Where Temple's bound loses for ¹Σg⁺ and ³Σu⁺ in two electrons on three charges 1/2 (line, R = 2.5 bohr)

Two electrons move in the continuum around fixed point charges: X(1), X(2) and X(3) lie on a line in that order, with spacing R, where R = 2.5. In atomic units Ĥ = h₁ + h₂ + 1/r₁₂, with h = −∇²/2 − (1/2)/r_X(1) − (1/2)/r_X(2) − (1/2)/r_X(3). Energies omit the Coulomb energy among the centres, 2·(1/4)/2.5 + (1/4)/5 = 0.25. The point group is D∞h, of whose rotations about the z axis only multiples of 45° are used to sort the states. In each of the sectors ¹Σg⁺ (totally symmetric) and ³Σu⁺ (transforming like z), the levels are E₀ ≤ E₁ ≤ …, with each multiplet counted once. How is a trial function's residual spread over kinetic energy, and what does weighting it gain?

Bounds are rounded outwards (lower ones and ρ down, upper ones up), and gaps and percentages come from the printed numbers. Gaps, w and w·m are rounded up, and shares of ‖r‖² down.

Certified lower bounds on the levels of h include −0.4986 (1σg), −0.3303 (1σu), −0.1916 (2σg), −0.1303 (2σu) and −0.0729 (3σu). Their sums bound the levels of Ĥ, as the repulsion is positive. Bazley's projection, 1/r₁₂ ≥ (Q r₁₂ Q)⁻¹ with Q spanned by the pairs of 43 orbitals, restores part of it:

sector | some low configurations without repulsion | Bazley's E₀ ≥ | Bazley's E₁ ≥
¹Σg⁺ | (1σg)² −0.9972, 1σg 2σg −0.6902, (1σu)² −0.6606 | −0.6733 | −0.5536
³Σu⁺ | 1σg 1σu −0.8289, 1σg 2σu −0.6289, 1σg 3σu −0.5715 | −0.6097 | −0.5536

For a normalized ψ of K symmetrized correlated Gaussians, λ = ⟨Ĥ⟩ is an upper bound and r = (Ĥ − λ)ψ is the residual. If λ < ρ ≤ E₁, then (Ĥ − E₀)(Ĥ − ρ) ≥ 0, which gives Temple's E₀ ≥ λ − ‖r‖²/(ρ − λ). Even with half its kinetic energy, h is certified to stay above −0.68. So with T the electrons' kinetic energy and any s > 0, Ĥ + c ≥ (T + s)/2 for c = 1.36 + s/2. Dividing the product by Ĥ + c discounts the residual's short wavelengths, and gives the weighted bound E₀ ≥ λ − μ(ρ + c)/(ρ − λ) for a certified μ ≥ 2⟨r|(T + s)⁻¹|r⟩. Both norms are rounded up far enough to cover the rounding of λ.

Both norms come from m(t) = ⟨r|exp(−tT)|r⟩, in which kinetic energies above about 1/t are damped: ‖r‖² = m(0), and μ must be at least 2∫exp(−st)m(t)dt over t > 0. That integrand is convex, so trapezoids overestimate it, and any μ ≥ Σ w·m will do. The weight w is exp(−st) times the lengths of the intervals beside t, with 2/s for the unbounded one. Each sector's first table has m for several bases, and that sum for the largest, all rounded up. Its second compares some smaller bases' gaps with their error, estimated by the height δ of their λ above the best one.

¹Σg⁺ has ρ = −0.554, s = 0.5 and c = 1.61:

t | m, K = 16 | m, K = 64 | m, K = 256 | w | w·m
0 | 0.0195 | 0.00280 | 0.000523 | 2.00×10⁻⁵ | 1.05×10⁻⁸
2×10⁻⁵ | not computed | not computed | 2.20×10⁻⁵ | 0.000100 | 2.20×10⁻⁹
0.0001 | not computed | not computed | 6.08×10⁻⁶ | 0.000480 | 2.92×10⁻⁹
0.0005 | not computed | 0.000272 | 2.14×10⁻⁶ | 0.00190 | 4.07×10⁻⁹
0.002 | 0.00832 | 0.000114 | 8.39×10⁻⁷ | 0.00950 | 7.98×10⁻⁹
0.01 | 0.00311 | 3.67×10⁻⁵ | 3.09×10⁻⁷ | 0.0478 | 1.48×10⁻⁸
0.05 | 0.000969 | 1.06×10⁻⁵ | 9.78×10⁻⁸ | 0.186 | 1.82×10⁻⁸
0.2 | 0.000281 | 2.80×10⁻⁶ | 2.42×10⁻⁸ | 0.860 | 2.09×10⁻⁸
1 | 3.37×10⁻⁵ | 2.84×10⁻⁷ | 2.03×10⁻⁹ | 2.92 | 5.93×10⁻⁹

The sum is at most 8.75×10⁻⁸. With μ = 8.75×10⁻⁸ and λ = −0.668976686 the gap is 8.75×10⁻⁸·1.056/0.114976686 ≤ 0.000000804, against Temple's 0.000523/0.114976686 ≤ 0.00455. So E₀ ∈ [−0.668977490, −0.668976686].

K | λ | δ | ‖r‖² | μ | Temple gap/δ | weighted gap/δ
2 | −0.644 | 0.0250 | 0.0862 | 0.0478 | 38 | 22
8 | −0.6668 | 0.00218 | 0.0394 | 0.00452 | 160 | 19
16 | −0.66864 | 0.000337 | 0.0195 | 0.000789 | 505 | 22
32 | −0.668934 | 4.27×10⁻⁵ | 0.00859 | 0.000108 | 1750 | 23
64 | −0.6689732 | 3.49×10⁻⁶ | 0.00280 | 9.96×10⁻⁶ | 6978 | 26

³Σu⁺ has ρ = −0.554, s = 0.5 and c = 1.61:

t | m, K = 16 | m, K = 64 | m, K = 256 | w | w·m
0 | 0.0170 | 0.00360 | 0.000470 | 2.00×10⁻⁵ | 9.40×10⁻⁹
2×10⁻⁵ | not computed | not computed | 1.49×10⁻⁵ | 0.000100 | 1.49×10⁻⁹
0.0001 | not computed | 0.00120 | 3.88×10⁻⁶ | 0.000480 | 1.87×10⁻⁹
0.0005 | not computed | 0.000339 | 1.45×10⁻⁶ | 0.00190 | 2.76×10⁻⁹
0.002 | 0.00704 | 0.000103 | 6.44×10⁻⁷ | 0.00950 | 6.12×10⁻⁹
0.01 | 0.00312 | 3.00×10⁻⁵ | 2.50×10⁻⁷ | 0.0478 | 1.20×10⁻⁸
0.05 | 0.00105 | 9.27×10⁻⁶ | 8.25×10⁻⁸ | 0.186 | 1.54×10⁻⁸
0.2 | 0.000290 | 2.49×10⁻⁶ | 2.22×10⁻⁸ | 0.860 | 1.91×10⁻⁸
1 | 3.13×10⁻⁵ | 2.86×10⁻⁷ | 2.36×10⁻⁹ | 2.92 | 6.90×10⁻⁹

The sum is at most 7.51×10⁻⁸. With μ = 7.53×10⁻⁸ and λ = −0.60842057 the gap is 7.53×10⁻⁸·1.056/0.05442057 ≤ 0.00000147, against Temple's 0.000470/0.05442057 ≤ 0.00864. So E₀ ∈ [−0.60842204, −0.60842057].

K | λ | δ | ‖r‖² | μ | Temple gap/δ | weighted gap/δ
1 | −0.569 | 0.0394 | 0.0758 | 0.0562 | 128 | 100
2 | −0.590 | 0.0184 | 0.0661 | 0.0291 | 100 | 46
4 | −0.6027 | 0.00572 | 0.0460 | 0.0100 | 165 | 38
8 | −0.6063 | 0.00212 | 0.0340 | 0.00398 | 307 | 38

At most 2.72 m(t) of ‖r‖² can lie at kinetic energies T < 1/t, so the rest lies higher. That share is shown for the largest basis, using a lower bound on its ‖r‖². The table also gives the factors by which the error and the two norms fall as K grows, and the enclosure's width relative to the ionization energy (the ion's ground energy, from a separate trial function, less this level's upper bound: −0.498 + 0.668 = 0.170 for ¹Σg⁺, −0.498 + 0.608 = 0.110 for ³Σu⁺).

sector | share of ‖r‖² | K | δ falls by | μ by | ‖r‖² by | width | seconds for the largest basis
¹Σg⁺ | 1 − 2.72·2.20×10⁻⁵/0.000522 ≥ 88% at T > 50000 | 16 → 64 | 97 | 79 | 7.0 | 0.00047% | 59
³Σu⁺ | 1 − 2.72·1.49×10⁻⁵/0.000469 ≥ 91% at T > 50000 | 2 → 8 | 8.7 | 7.3 | 1.9 | 0.0013% | 64